Delsarte–Yudin bounds for 33 particles on the sphere S³ with the attractive–repulsive power law r⁴ − 8r

N = 33 classical particles lie on the unit sphere in ℝ⁴, and r is the chord between two. The energy E sums r⁴ − 8r over all 528 pairs, and E₀ is its minimum. Particles may coincide.

Bounds are rounded outwards (lower ones down, upper ones up). Gaps and the slack on the trial come from the printed bounds, and shares of the slack are rounded so that they add up.

Write r⁴ − 8r as f(t), with t = x·y = 1 − r²/2. The zonal polynomials of S³ are P₁ = t, P₂ = (4t² − 1)/3, P₃ = 2t³ − t, P₄ = (16t⁴ − 12t² + 1)/5, P₅ = (16t⁵ − 16t³ + 3t)/3, … By the addition theorem, each structure factor S_k = 1 + (2/33) Σ_pairs P_k(t) is a sum of squares. For h = Σ c_k P_k,
E = 544.5 c₀ − 16.5 h(1) + Σ_pairs (f − h) + 16.5 Σ_(k≥1) c_k S_k,
so E₀ ≥ 544.5 c₀ − 16.5 h(1) if h ≤ f and c₁, c₂, … ≥ 0. Numerically f = −5.86 − 1.79 P₁ + 4.55 P₂ + 0.753 P₃ + 0.452 P₄ + 0.304 P₅ + 0.219 P₆ + … The negative P₁ term rules out h = f.

Linear programs find h, and interval arithmetic proves h ≤ f. The dual optimum (uncertified) gives a particle w partners at each contact point t, and its first negative S_k shows the least degree worth trying next.
degree | t (w) with w ≥ 0.01 | f(t) | lower bound | next S_k ≤ −0.002 (k ≤ 20) | seconds
1 | 0.206 (32) | −7.56 | −3992 | S₂ = −7.9 | <0.01
2 | 0.476 (32) | −7.091 | −3745 | S₃ = −7.3 | 0.02
3 | 0.108 (19.4), 0.745 (12.6) | −7.503, −5.453 | −3533.4 | S₅ = −0.018 | 0.03
5 | 0.109 (19.4), 0.746 (12.6) | −7.504, −5.444 | −3533.4 | S₆ = −3.5 | 0.04
7 | 0.038 (13.6), 0.451 (11.9), 0.861 (6.5) | −7.395, −7.177, −4.141 | −3513.3 | S₉ = −0.87 | 0.03
9 | 0.083 (16), 0.507 (10.2), 0.882 (5.8) | −7.47, −6.972, −3.831 | −3512.6 | S₁₀ = −1.7 | 0.03
12 | 0.013 (11.8), 0.37 (11.1), 0.683 (4.3), 0.883 (4.7) | −7.343, −7.392, −5.968, −3.815 | −3511.6 | S₁₉ = −0.077 | 0.04
19 | 0.014 (11.8), 0.369 (11), 0.513 (0.3), 0.689 (4.2), 0.884 (4.7) | −7.345, −7.394, −6.947, −5.922, −3.799 | −3511.6 | – | 0.08

The best of 300 descents has, numerically, 11 kinds of site, with t from −0.331 to 0.877. Its S_k start 12, 0.89, 0.54, 1.2, 0.17, 0.27. Its verified energy gives −3511.6 ≤ E₀ ≤ −3444.9. Random positions average −3096.7, so the correlation energy (the amount that the upper bound saves) is 348.2. Relative to the correlation energy, the gap is 157% at degree 1, 86% at 2, 25% at 3, 25% at 5, 20% at 7, 19% at 9, 19% at 12 and 19% at 19.

A short certificate is exactly
h = −6.502 + 2.28 P₂ + 2.25 P₃ + 0.39 P₆ + 0.03 P₇,
with h ≤ f proved on 17 subintervals. It has h(1) = −1.552 against f(1) = 0, so E₀ ≥ −3514.8. Its slack on the trial is 69.9. From unrounded values, the S_k supply 80.0% of that, including S₂ (48.1%), S₃ (28.8%) and S₆ (2.5%). The table shares out the rest, assigning the trial's pairs to the nearest local minimum of f − h.
t | P₂, P₃, P₆, P₇ | f | h | pairs | share of slack
0.039 | −0.331, −0.039, −0.138, −0.038 | −7.397 | −7.400 | 225 | 17.1%
0.447 | −0.067, −0.268, 0.159, 0.075 | −7.190 | −7.194 | 199 | 2.2%
0.862 | 0.657, 0.419, −0.154, −0.221 | −4.127 | −4.127 | 104 | 0.7%

The same h gives E₀ ≥ −3.251N² + 0.776N for every N.
N | lower | upper
31 | −3100.2 | −3038.6
32 | −3304.2 | −3238.6
33 | −3514.8 | −3444.9
34 | −3731.8 | −3657.7
35 | −3955.4 | −3876.8